Gap of a frustration-free condensate with 3 modes

N bosons with annihilators a, b, c have the Hamiltonian H/N, where H = 2B₁†B₁ + B₂†B₂ + 2B₃†B₃ + 3B₄†B₄ + 2B₅†B₅ + 2B₆†B₆ and
B₁ = 4a² − b²
B₂ = 2ab − b²
B₃ = 2ac − bc
B₄ = ac − c²
B₅ = b² − 4c²
B₆ = bc − 2c²
Bound the least nonzero level Δ as N → ∞.

All bounds are rounded outwards (lower ones down, upper ones up). The percentage width comes from the printed bounds.

H is a sum of positive terms hᵢⱼ, one for each pair of particles. On monomials in the creation operators it acts by differentiation, and is an integer matrix. Two particles: H = [[64,0,0,−16,0,0], [0,4,0,−4,0,0], [0,0,11,0,−4,−6], [−16,−2,0,10,0,−16], [0,0,−4,0,4,−8], [0,0,−3,−16,−4,86]] on a²,ab,ac,b²,bc,c². So a pair term has norm at most 90.211.

Upper bounds. A condensate φ on which every B vanishes has zero energy. Move one boson to an eigenvector of the weighted sum of ∇B∇Bᵀ/|φ|². That state is an eigenstate of H/N up to an error of order 1/√N, so each nonzero eigenvalue x is at least Δ. For example, by amplitudes a:b:c,
1:2:1 has [[155,−76,−3], [−76,72,−68], [−3,−68,139]]/6, x(3x² − 183x + 2692) = 0, so Δ ≤ (183 − √1185)/6 ≤ 24.763.

Lower bounds. H² sums products of pair terms that coincide (≥ 0), share one particle (T) or are disjoint (R ≥ 0). If T + tR ≥ κH for n particles and some fixed t, averaging over the n-subsets of N particles gives T + tR(n − 3)/(N − 3) ≥ κH(N − 2)/(n − 2). For large N the left side is at most H², so Δ ≥ κ/(n − 2). For n = 3, κ is the least generalized eigenvalue away from the zero mode. On the class of connected states on which H acts:
a³,a²b,a²c,ab²,abc,ac²,b³,b²c,bc²,c³: H = [[192,0,0,−16,0,0,0,0,0,0], [0,72,0,−4,0,0,−48,0,0,0], [0,0,86,0,−4,−6,0,−16,0,0], [−48,−4,0,18,0,−16,−12,0,0,0], [0,0,−8,0,19,−8,0,−12,−6,0], [0,0,−6,−16,−4,108,0,0,−8,−18], [0,−16,0,−4,0,0,30,0,−16,0], [0,0,−16,0,−6,0,0,18,−8,−48], [0,0,0,0,−3,−8,−48,−8,94,−24], [0,0,0,0,0,−6,0,−16,−8,258]], T = [[24576,0,0,−2176,0,0,192,0,0,0], [0,1568,0,−176,0,0,−1296,0,512,0], [0,0,3058,0,−296,−582,0,−432,200,108], [−6528,−176,0,744,0,−480,−216,0,256,288], [0,0,−592,0,272,−224,0,−140,32,672], [0,0,−582,−480,−112,4148,576,400,−1376,−4746], [192,−432,0,−72,0,192,624,0,−448,384], [0,0,−432,0,−70,400,0,736,92,−8448], [0,512,200,256,16,−1376,−1344,92,2112,−5832], [0,0,36,96,112,−1582,384,−2816,−1944,44526]], κ = −1.218
That proves nothing.

Lower bounds on Δ as n grows. Knabe's version uses only the n-particle gap ε and the pair term's norm, and the other columns are κ/(n − 2):
n | largest matrix | gap ε of H ≥ | Knabe (ε − 90.211)/(n − 2) | t = 0 | t = 1 | t = 100 | seconds
3 | 10 | 5.587 | none | fails (≈ −1.2) | fails (≈ −1.2) | fails (≈ −1.2) | 0.02
4 | 15 | 10.34 | none | fails (≈ −0.072) | 0.983 | 20.7 | 0.03
5 | 21 | 16.48 | none | 0.551 | 2.44 | 23.3 | 0.03
7 | 36 | 33.19 | none | 1.23 | 4.65 | 24.34 | 0.03
10 | 66 | 69.88 | none | 1.74 | 7.50 | 24.58 | 0.04
15 | 136 | 162.7 | 5.57 | 2.19 | 11.8 | 24.671 | 0.09
25 | 351 | 466.9 | 16.3 | 2.60 | 19.9 | 24.715 | 0.6

So 24.715 ≤ Δ ≤ 24.763, a width of 0.19% of the upper bound. A worst state (uncertified) at n = 25, t = 100 has mean composition 18:64:18%, against 17:67:17% (100% in all before rounding) for the best condensate above.